A two-dimensional acceptor with heavy–light hole mixing

In effective atomic units H = ½p² + 0.25[(p_x² − p_y²)σ_x + 2p_xp_yσ_y] − 0.1σ_z − 1/r, with Pauli matrices σ for the two hole subbands. Enclose E, the second level with F_z = L_z + σ_z = 1, in the 2D continuum.

Bounds are rounded outwards (lower ones down, upper ones up), and each ε up to which W ≥ 0 is proved is rounded down. Gaps and percentages come from the printed numbers.

The bands' inverse masses are 0.5 and 1.5. At p = 0 the states σ_z = 1, −1 have energies −0.1 and 0.1, so the lowest edge is E₀ = −0.1. The kinetic energy is ½p·Gp for a 4×4 matrix G, whose symmetric choice has eigenvalues 0, 1 (×2) and 2. The momenta commute, so ½iε_abσ_z can be added to G_ab for free, which makes them 0.5 (×3) and 2.5.

The kinetic energy is at least 0.25p², and the sector's second Coulomb level has n = 3/2, so E ≥ −1/(2·0.5·1.5²) − 0.1 ≥ −0.5445.

To prove E ≥ ε, show that H − ε has at most one negative eigenvalue. For a share t of the kinetic energy, write H − ε = [t(p² + λ²)/2 − 1/r] + W. The bracket is diagonal in the Sturmians, which are Coulomb functions with the common exponent λ and ⟨1/r⟩ = 1. Its entries are tλn − 1, with n = radial nodes + |m| + ½, so only the first few are negative. W is a sum of squares ‖Xψ‖². Projecting each Xψ on a few Sturmians can only lower it, and leaves a finite matrix (Bazley–Fox).

Take t = 0.49, λ = 1.2 and ε = −0.4529, so that W = ½p·(G − 0.49)p + diag(0.0001, 0.2001). Drop the last term, which is positive. Let c₁ to c₁₀ be ψ's coefficients on (n, m, spin) = (1/2, 0, ↑), (3/2, 0, ↑), (5/2, 0, ↑), (5/2, 2, ↓), (7/2, 0, ↑), (7/2, 2, ↓), (9/2, 0, ↑), (9/2, 2, ↓), (11/2, 0, ↑), (11/2, 2, ↓). The bracket is nonnegative on all others, and on these it gives
  −0.706c₁² − 0.118c₂² + 0.47c₃² + 0.47c₄² + 1.058c₅² + 1.058c₆² + 1.646c₇² + 1.646c₈² + 2.234c₉² + 2.234c₁₀².
Projected on n ≤ 9/2, the term in p·(G − t)p adds
  0.1428(c₁ + (6/7)c₂ − (5/14)c₃ − 2.144c₄ − (1/2)c₅ − 1.342c₆ − (9/14)c₇ − 0.9965c₈ − (5/14)c₉ − 0.5074c₁₀)²
  + 0.2623(c₂ + (3/4)c₃ + (25√6/204)c₄ − (7/12)c₅ − 1.566c₆ − (3/4)c₇ − (25√10/68)c₈ − (5/12)c₉ − 0.5920c₁₀)²
  + 0.3443(c₃ + (25√6/153)c₄ + (5/9)c₅ + 0.2983c₆ − c₇ − (25√10/51)c₈ − (5/9)c₉ − 0.7893c₁₀)²
  + 0.02944(c₄ + 0.4228c₆ − 0.06343c₈ − 0.03230c₁₀)²
  + 0.3400(c₅ + (5√30/51)c₆ − c₉ − (5√210/51)c₁₀)²
  + 0.03370(c₆ + 0.4607c₈ − 0.07639c₁₀)²
  + 0.03318(c₈ + (√21/7)c₁₀)²
  + 0.01776(c₁₀)².
The sum has the diagonal −0.563, 0.249, 0.980, 1.23, 1.63, 2.13, 2.20, 3.01, 2.74, 3.30. Eliminating c₁₀ down to c₁ gives the pivots 3.30, 2.58, 2.82, 1.93, 2.01, 1.37, 1.17, 0.686, 0.031, −0.687. With only one negative pivot, E ≥ −0.4529.

Now every square is projected on n ≤ N + 1. The upper bound is Rayleigh–Ritz's on n ≤ N, with its own λ, and both are checked in interval arithmetic.
N | functions | λ | t | lower | upper | gap/binding | seconds, given λ
3/2 | 2 | 1.2 | 0.49 | −0.458 | −0.322 | 0.45 | 0.02
5/2 | 4 | 1.1 | 0.49 | −0.444 | −0.342 | 0.34 | 0.03
9/2 | 8 | 1.1 | 0.49 | −0.419 | −0.3921 | 0.089 | 0.02
13/2 | 12 | 1.1 | 0.49 | −0.4112 | −0.3982 | 0.043 | 0.02
19/2 | 18 | 1.1 | 0.49 | −0.4066 | −0.40066 | 0.020 | 0.02
27/2 | 26 | 1.1 | 0.49 | −0.4043 | −0.40123 | 0.010 | 0.03
39/2 | 38 | 1.1 | 0.49 | −0.4029 | −0.40142 | 0.0049 | 0.03
55/2 | 54 | 1.1 | 0.49 | −0.40224 | −0.40148 | 0.0025 | 0.03
79/2 | 78 | 1.1 | 0.49 | −0.40188 | −0.40150 | 0.0013 | 0.06
111/2 | 110 | 1.1 | 0.49 | −0.40171 | −0.401511 | 6.6e-4 | 0.06
159/2 | 158 | 1.1 | 0.49 | −0.401607 | −0.401513 | 3.1e-4 | 0.1
The binding energy obeys 0.301513 ≤ E₀ − E ≤ 0.301607, and relative gaps use its lower end. The earlier lower bounds fall short of the best upper one by 47% (heaviest mass) and 17% (the worked projection).

At N = 159/2 and λ = 1.1, a small t leaves more Sturmians with tλn < 1, and a large t makes W ≥ 0 fail sooner:
t | 1/(tλ) | W ≥ 0 is proved up to ε = | lower
0.05 | 18.2 | −0.1303 | −0.4059
0.1 | 9.09 | −0.1605 | −0.4030
0.3 | 3.03 | −0.2815 | −0.40181
0.49 | 1.86 | −0.3965 | −0.401607

The best Ritz function's moments (uncertified) are ⟨1/r⟩ ≈ 0.620, ⟨r⟩ ≈ 2.54, ⟨p²⟩ ≈ 1.04 and ⟨σ_z⟩ ≈ 0.915. The weights of abs(m) = 0 and 2 are 0.9577 and 0.0423.

Other levels, bounded the same way:
sector | level | lower | upper | level − E ≥ | ≤
F_z = 0 | 1 | −0.46377 | −0.46375 | −0.06226 | −0.06214
F_z = 2 | 1 | −0.37531 | −0.37530 | 0.02620 | 0.02631
F_z = −1 | 1 | −2.44295 | −2.44262 | −2.04144 | −2.04101
F_z = 1 | 1 | −2.61409 | −2.61376 | −2.21258 | −2.21215

Varying the coefficient of −σ_z:
coefficient of −σ_z | E₀ | binding at least | at most
0 | 0 | 0.31175 | 0.31187
0.05 | −0.05 | 0.30611 | 0.30623
0.1 | −0.1 | 0.30151 | 0.30161
0.2 | −0.2 | 0.29414 | 0.29426
0.4 | −0.4 | 0.28357 | 0.28370